Lehmann's bounds on two ¹Σ⁺ levels of OBe¹⁰⁺ at R = 0.5 bohr

Two electrons move in the continuum around fixed nuclei: O and Be are a distance R apart, where R = 0.5. In atomic units Ĥ = h₁ + h₂ + 1/r₁₂, with h = −∇²/2 − 8/r_O − 4/r_Be. Energies omit the nuclear repulsion, 32/0.5 = 64. The point group is C∞v, of whose rotations about the z axis only multiples of 45° are used to sort the states. In the sector ¹Σ⁺ (totally symmetric), the levels are E₀ ≤ E₁ ≤ …, with each multiplet counted once. Enclose the lowest few together.

Energy bounds are rounded outwards (lower ones and ρ down, upper ones up), and certified gaps are rounded up. The height above E₀ and its percentage come from the printed bounds.

The states of h below −3.5 are counted by the eigenvalues above 1 of its Birman–Schwinger kernel. Expanding that in 1300 Sturmians, with a bound on the rest, shows that eigenvalue number 31 is at most 0.951, so there are only 30: 10×σ + 6×π + 3×δ + φ. Gaussian orbitals |i⟩ approximate those, and 2×σ + 2×π more allow for correlation. Bounds on their residuals prove h ≥ Σ eᵢ|i⟩⟨i| − 3.5(1 − P), where P projects on all 36. These are the main ones used below, with their radius about the centre of charge, their mean inverse distance from each kind of centre (which shows where they sit) and their e:

orbital | √⟨r²⟩ | ⟨1/r_O⟩ | ⟨1/r_Be⟩ | e
1σ | 0.264 | 7.90 | 2.13 | −40.203
2σ | 0.445 | 2.51 | 4.62 | −21.525
3σ | 0.761 | 2.19 | 1.24 | −12.595
4σ | 0.80 | 1.70 | 1.84 | −9.141
5σ | 1.1 | 1.21 | 1.56 | −8.587
6σ | 1.5 | 1.05 | 0.74 | −6.222
7σ | 1.7 | 0.89 | 0.95 | −4.967

Without repulsion a configuration has its bare energy, the sum of its e. A state with an electron outside P is only known to lie above −40.203 − 3.5 = −43.703, a ceiling on every bound from these orbitals. Bazley's projection restores part of the repulsion: by Cauchy–Schwarz, 1/r₁₂ is at least the operator that is (Q r₁₂ Q)⁻¹ on a set Q of configurations and 0 elsewhere, so that replacement lowers every level.

Alone in Q, a configuration is lifted by 1/⟨r₁₂⟩, which is less than its true ⟨1/r₁₂⟩, while the others stay at their bare energies. The lowest few are:

sector | configuration | bare | ⟨r₁₂⟩ | bare + 1/⟨r₁₂⟩ | ⟨1/r₁₂⟩
¹Σ⁺ | (1σ)² | −40.203 − 40.203 = −80.406 | 0.2783 | −76.81 | 4.93
¹Σ⁺ | 1σ 2σ | −40.203 − 21.525 = −61.728 | 0.5191 | −59.80 | 2.57
¹Σ⁺ | 1σ 3σ | −40.203 − 12.595 = −52.798 | 0.6737 | −51.31 | 2.08
¹Σ⁺ | 1σ 4σ | −40.203 − 9.141 = −49.344 | 0.7884 | −48.08 | 1.71
¹Σ⁺ | 1σ 5σ | −40.203 − 8.587 = −48.790 | 1.084 | −47.87 | 1.19
¹Σ⁺ | 1σ 6σ | −40.203 − 6.222 = −46.425 | 1.388 | −45.70 | 1.02
¹Σ⁺ | 1σ 7σ | −40.203 − 4.967 = −45.170 | 1.603 | −44.55 | 0.886

That projection supplies a ρ ≤ Eₙ. Take the lowest n Ritz functions ψ of K correlated Gaussians, with upper bounds λ and residuals r = (Ĥ − λ)ψ. If their matrix of (Ĥ − x)(Ĥ − ρ) has k negative eigenvalues, then at least k levels lie between x and ρ, so Eₙ₋ₖ > x. That is Lehmann's bound. Even with half its kinetic energy, h is certified to stay above −75. So with T the electrons' kinetic energy and any s > 0, Ĥ + c ≥ (T + s)/2 for c = 150 + s/2. Dividing the product by Ĥ + c gives a weighted bound, in which (ρ + c)μ takes the place of ‖r‖² when x is near λ, for a certified μ ≥ 2⟨r|(T + s)⁻¹|r⟩. For comparison, "one by one" estimates the gap from applying that to single functions from the top down, each taking as its ρ the better of the result for the level above and Bazley's bound on it.

¹Σ⁺ has 12·13/2 (σ⊗σ) + 8·9/2 (π⊗π) + 3·4/2 (δ⊗δ) + 1·2/2 (φ⊗φ) = 121 configurations. With Q made from the lowest orbitals:

orbitals | size of Q | E₀ ≥ | E₁ ≥ | E₂ ≥
1 | 1 | −76.813 | −61.728 | −52.798
2 | 3 | −76.714 | −59.714 | −52.798
4 | 4 | −76.701 | −59.711 | −52.798
5 | 7 | −76.623 | −59.702 | −51.250
7 | 16 | −76.597 | −59.622 | −51.236
13 | 22 | −76.590 | −59.618 | −51.231
17 | 52 | −76.560 | −59.592 | −51.161
30 | 83 | −76.549 | −59.589 | −51.139
33 | 101 | −76.497 | −59.500 | −51.125
36 | 121 | −76.136 | −59.452 | −50.941

Take n = 2, ρ = −50.95, s = 50 and c = 175. In brackets is each Ritz value's gap to its weighted lower bound, with both rounded outwards:

K | λ₀ | λ₁ | seconds
8 | −75.179 (4.657) | −58.613 (12.675) | 0.4
16 | −75.556 (0.853) | −59.068 (3.470) | 0.8
32 | −75.621 (0.101) | −59.177 (0.780) | 1.6
64 | −75.628 (0.015) | −59.199 (0.073) | 4.2
128 | −75.62974 (0.00097) | −59.2015 (0.0058) | 12
256 | −75.62981 (0.00011) | −59.20167 (0.00067) | 42

At K = 256, the certified gaps compare with the estimates from the matrix's diagonal alone:

level | ‖r‖²/(ρ − λ) | unweighted gap | μ(ρ + c)/(ρ − λ) | weighted gap | one by one
E₀ | 22.7/24.67981 ≈ 0.92 | 0.93 | 2.04×10⁻⁵·124.05/24.67981 ≈ 0.00010 | 0.00011 | 0.00014
E₁ | 18.5/8.25167 ≈ 2.2 | 2.3 | 4.41×10⁻⁵·124.05/8.25167 ≈ 0.00066 | 0.00067 | 0.00066

level | leading configurations (uncertified) | best enclosure | height above E₀
E₀ | (1σ)² over 99% | [−75.62992, −75.62981] | —
E₁ | 1σ 2σ 99% | [−59.20234, −59.20167] | [16.42747, 16.42825] (±0.0024%)